Cutting a C₂₂H₁₆ hydrocarbon with four hexagons into fragments: lower bounds in the Hubbard model

The molecule is C₂₂H₁₆, with the SMILES C=C1C=CC(=CC2=CC=CC=C2)C2=C1C1=CC=CC=C1C=C2. Its 22 carbons, numbered in that order, have one π orbital each, and the 25 bonds are 1–2–…–12, 13–14–…–22, 2–14, 5–13, 7–12, 13–22 and 15–20. The Hamiltonian is H = −t Σ hᵢⱼ + U Σ nᵢ↑nᵢ↓, where hᵢⱼ = Σσ (c†ᵢσ cⱼσ + h.c.) hops along a bond. Here t = 1 and U = 2, so energies are in units of t.

We bound E₀, the lowest energy of this finite lattice model with 22 π electrons, using interacting pieces of at most six atoms.

Bounds are rounded outwards (lower ones down, upper ones up), unless marked “about”. Gaps and percentages come from the printed numbers.

From above, the best determinant found, which breaks spin symmetry with |n↑ − n↓| up to 0.64, gives −19.104 and a matrix-product state of bond dimension 300 gives E₀ ≤ −20.521, with a hopping energy of −28.5. For a lower bound, put xᵢ = nᵢ − 1 and qᵢ = xᵢ²/2. Since Σxᵢ = 0, the on-site terms equal 2Σqᵢ. If H is cut into pieces, E₀ is at least the sum of their lowest eigenvalues, each taken over all electron numbers N and spins S (Anderson's bound).

Start with the bonds. Each term is shared equally among those of the 25 pieces that contain it. Like pieces share a row.

piece | how many | N, S | energy ≥
−h₁₂ + 2q₁ + (2/3)q₂ | 1 | 2, 0 | −1.44152
−h₂₃ + (2/3)q₂ + q₃ | 10 | 2, 0 | −1.62628
−h₂,₁₄ + (2/3)(q₂ + q₁₄) | 5 | 2, 0 | −1.69426
−h₃₄ + q₃ + q₄ | 9 | 2, 0 | −1.56156

So E₀ ≥ −1.44152 − 10×1.62628 − 5×1.69426 − 9×1.56156 = −40.22966. The pieces' ground states disagree: ⟨q₂⟩ is 0.171 in {1, 2} but 0.209 in {2, 14} (the symmetry-averaged trial state has 0.188). Moving a little of a term to the piece where it contributes the higher energy raises the sum.

The next table tunes the shares, then adds a free-electron piece that spans the whole graph (its minimum is −Σ|one-electron levels|), and then lets overlapping pieces trade terms Sᵢ·Sⱼ, xᵢxⱼ and longer hops that cancel in the sum. A piece that lies inside a larger one is dropped. A linking piece is a bond that those rings miss, with its neighbours if that makes at most six.

pieces | how many | atoms in each | equal | tuned | free piece | trades | gap/hopping energy | seconds
bonds | 25 | 2 | −40.23 | −40.20 | −27.30 | −27.30 | 24% | 5.4
stars (an atom and its neighbours) | 21 | 3–4 | −25.14 | −23.20 | −23.10 | −23.02 | 8.8% | 6.1
connected triples | 35 | 3 | −27.57 | −26.12 | −24.14 | −24.05 | 12% | 14
hexagons with linking pieces | 7 | 4–6 | −24.35 | −23.10 | −22.43 | −22.03 | 5.3% | 18
connected sets of four | 56 | 4 | −27.87 | −22.92 | −22.83 | −21.99 | 5.2% | 61
bonds with all their neighbours | 24 | 4–6 | −25.26 | −22.69 | −22.60 | −21.44 | 3.2% | 72

For the bonds with all their neighbours, the three steps remove 54%, 2% and 24% of the equal shares' gap. The connected sets of four end above the hexagons with linking pieces, although the latter have up to six atoms. Without the free piece, the tuned bonds do worse than simply dropping U, which gives about −30.01.

Here is a whole certificate on the hexagons with linking pieces, with the shares from the column “free piece” rounded. A piece's slack is its mean in the trial state less its bound.

piece | copies | N, S | energy ≥ | slack
−0.9h₁₂ − 0.4h₂₃ − 0.6h₂,₁₄ + 2q₁ + 1.8q₂ − 0.1q₃ + 0.2q₁₄ | 1 | 3, 1/2 or 5, 1/2 | −1.603 | 0.134
−0.4(h₂₃ + h₄₅) − 0.9h₃₄ − 0.1h₅,₁₃ + 0.2(q₂ + q₅) + 2.1q₃ + 2q₄ | 1 | 5, 1/2 | −1.542 | 0.189
−0.4(h₄₅ + h₅,₁₃) − 0.6h₅₆ − 0.1h₆₇ + 1.9q₅ + q₆ − 0.1q₇ + 0.1q₁₃ | 1 | 5, 1/2 | −1.195 | 0.163
−0.1h₅₆ − 0.7(h₆₇ + h₇₈ + h₇,₁₂) − 0.1q₅ + q₆ + 2.4q₇ | 1 | tie, 4 to 6 electrons | −1.890 | 0.180
−0.2(h₇₈ + h₇,₁₂) − (h₈₉ + h₉,₁₀ + h₁₀,₁₁ + h₁₁,₁₂) − 0.3q₇ + 2(q₈ + q₉ + q₁₀ + q₁₁ + q₁₂) | 1 | 6, 0 | −3.897 | 0.124
−0.5(h₁₃,₁₄ + h₂₀,₂₁) − 0.7h₁₃,₂₂ − 0.2h₁₄,₁₅ − 0.1h₁₅,₂₀ − 0.8h₂₁,₂₂ + 1.9q₁₃ + 1.8q₁₄ + 0.4q₁₅ + 0.9q₂₀ + 2(q₂₁ + q₂₂) | 1 | 6, 0 | −2.017 | 0.457
−0.6h₁₅,₁₆ − 0.2h₁₅,₂₀ − 0.9(h₁₆,₁₇ + h₁₈,₁₉) − h₁₇,₁₈ − 0.5h₁₉,₂₀ + 1.6q₁₅ + 2(q₁₆ + q₁₇ + q₁₈ + q₁₉) + 1.1q₂₀ | 1 | 6, 0 | −3.319 | 0.303
−0.1(h₁₂ + h₃₄ + h₇₈ + h₇,₁₂ + h₁₆,₁₇ + h₁₈,₁₉) − 0.2(h₂₃ + h₄₅ + h₆₇ + h₂₁,₂₂) − 0.4(h₂,₁₄ + h₁₅,₁₆) − 0.3(h₅₆ + h₁₃,₂₂) − 0.5(h₅,₁₃ + h₁₃,₁₄ + h₁₉,₂₀ + h₂₀,₂₁) − 0.8h₁₄,₁₅ − 0.7h₁₅,₂₀ | 1 | free | −7.084 | 0.475

So E₀ ≥ −1.603 − 1.542 − 1.195 − 1.890 − 3.897 − 2.017 − 3.319 − 7.084 = −22.547. The slacks add up to 2.025, which is this certificate's gap up to rounding, and 23% of that lies in the free piece. The best entry in the table of all the cuts gives −21.44 ≤ E₀ ≤ −20.521.